Is Seidl's plan optimal for three electrons with a softened Coulomb repulsion?

On a continuous line, the unit cells from x = 0 to 12 have constant densities ρ = A 0.1, B 0.1, C 0.1, D 0.1, E 0.1, F 0.1, G 0.2, H 0.3, J 0.3, K 0.4, L 0.5, M 0.7. Pairs at distance d repel with w = 1/√(d² + 25). V is the least mean repulsion of any plan, a joint distribution of the 3 positions with density ρ.

Bounds on V are rounded outwards (lower ones down, upper ones up), and percentages come from the printed numbers. Numbers after “at least” are rounded down, and those after “within” up, as is the constant κ.

With ∫xρ = 25 and ∫x²ρ = 238.2000, the mean d² of a pair is at most (238.2000 − 625/3) ≈ 29.867, which would need a fixed centre of mass. As w is falling and convex in d², V ≥ 0.405.

The running totals of ρ are 0.1, 0.2, 0.3, 0.4, 0.5, 0.6, 0.8, 1.1, 1.4, 1.8, 2.3, 3. Seidl's plan puts particles where they reach t, t + 1 and t + 2, for t uniform in (0, 1), moving linearly through
t | positions | repulsion, at the unrounded positions
0 | 0, 7.67, 10.4 | 0.371
0.1 | 1, 8, 10.6 | 0.386
0.2 | 2, 8.33, 10.8 | 0.402
0.3 | 3, 8.67, 11 | 0.420
0.4 | 4, 9, 11.14 | 0.440
0.5 | 5, 9.25, 11.29 | 0.462
0.6 | 6, 9.5, 11.43 | 0.486
0.8 | 7, 10, 11.71 | 0.506
1 | 7.67, 10.4, 12 | 0.517
Integrating over t gives V ≤ 0.4553119. The plan would be optimal if w were convex in d, but w is concave below d ≈ 3.54. The tangent at d = 6.37 stays under w down to 0, and using it on that stretch makes w convex and gives V ≥ 0.4412070. The two differ because neighbours come within 1.60.

A plan on cell centres becomes a continuous one, with the same distances, when all particles slide together across their cells. This one gives V ≤ 0.4548:
probability | cells | d | repulsion, rounded
0.1 | AJM | 8, 11, 3 | 0.1060 + 0.0828 + 0.1715 = 0.3603
0.1 | BJM | 7, 10, 3 | 0.1162 + 0.0894 + 0.1715 = 0.3771
0.1 | CKL | 7, 8, 1 | 0.1162 + 0.1060 + 0.1961 = 0.4183
0.1 | DLL | 7, 7, 0 | 0.1162 + 0.1162 + 0.2000 = 0.4324
0.1 | ELL | 6, 6, 0 | 0.1280 + 0.1280 + 0.2000 = 0.4560
0.1 | FKM | 4, 6, 2 | 0.1562 + 0.1280 + 0.1857 = 0.4699
0.2 | GKM | 3, 5, 2 | 0.1715 + 0.1414 + 0.1857 = 0.4986
0.1 | HHM | 0, 4, 4 | 0.2000 + 0.1562 + 0.1562 = 0.5124
0.1 | HJM | 1, 4, 3 | 0.1961 + 0.1562 + 0.1715 = 0.5238

For a lower bound, take any plan and round each coordinate up or down at random, independently and without bias, to a mesh of spacing h. That adds a variance of h²/6 on average, so if w″ ≤ κ the repulsion rises by at most κh²/6 for each pair, or κh²/2 in all. Here w″ peaks at d² = 37.5, and κ = 0.00162 suffices. Whatever the plan, each cell's weight goes equally to its ends, giving node occupations m. So for any potential u on the nodes, the rounded plan costs at least the mesh bound, Σmu + min(repulsion − Σu), minimized over all their configurations. For h = 1, with an optimal u rounded:
x = 0, 1, 2, 3, 4, 5, 6, 7, 8, 9, 10, 11, 12: m = 0.05, 0.1, 0.1, 0.1, 0.1, 0.1, 0.15, 0.25, 0.3, 0.35, 0.45, 0.6, 0.35; u = 0, 0.016, 0.0339, 0.0546, 0.0766, 0.1018, 0.1299, 0.1575, 0.1761, 0.181, 0.1797, 0.1655, 0.1415
Rounded down, Σmu is 0.43302 and the minimum is 0.01849, with particles at 3, 10 and 10.

Finer meshes, with upper bounds from sliding plans across cells of side h (the best of which stands for V in gap/V), give
h | nodes | mesh bound | κh²/2, rounded up | V ≥ | V ≤ | gap/V | time
1 | 13 | 0.4515 | 0.0009 | 0.4506 | 0.4548 | 0.93% | 0.03 s
1/2 | 25 | 0.45280 | 0.00021 | 0.45259 | 0.45352 | 0.21% | 0.02 s
1/4 | 49 | 0.453049 | 0.000051 | 0.452998 | 0.453227 | 0.051% | 0.04 s
1/8 | 97 | 0.453110 | 0.000013 | 0.453097 | 0.453157 | 0.013% | 0.1 s
1/16 | 193 | 0.4531267 | 0.0000032 | 0.4531235 | 0.4531391 | 0.0034% | 0.7 s
1/32 | 385 | 0.4531313 | 0.0000008 | 0.4531305 | 0.4531342 | 0.00082% | 5 s

In the finest mesh plan, particles can coincide, and the centre of mass has variance 0.78, against 1.4 in Seidl's. A particle's mean distance to its nearest neighbour, by its cell, is (uncertified)
cell | A | B | C | D | E | F | G | H | J | K | L | M
Seidl's plan | 7.33 | 6.67 | 6.00 | 5.33 | 4.62 | 3.88 | 3.25 | 2.80 | 2.39 | 1.93 | 2.18 | 1.90
mesh plan | 7.97 | 7.31 | 6.64 | 6.47 | 5.77 | 4.46 | 3.02 | 0.58 | 2.01 | 1.84 | 0.65 | 2.64

The best of these bounds are 0.4531305 ≤ V ≤ 0.4531342, so Seidl's plan is too high by at least 0.48%. Changing the range in w = 1/√(d² + s), and taking the better of the mesh h = 1/16 and the bounds from Seidl's plan:
s | V ≥ | V ≤ | Seidl's plan | which is
2.25 | 0.77343 | 0.77357 | 0.77357 | within 0.019%, but not proved optimal
9 | 0.605963 | 0.606008 | 0.606297 | too high by at least 0.047%
64 | 0.32268 | 0.32269 | 0.32511 | too high by at least 0.74%
225 | 0.189296 | 0.189298 | 0.190205 | too high by at least 0.47%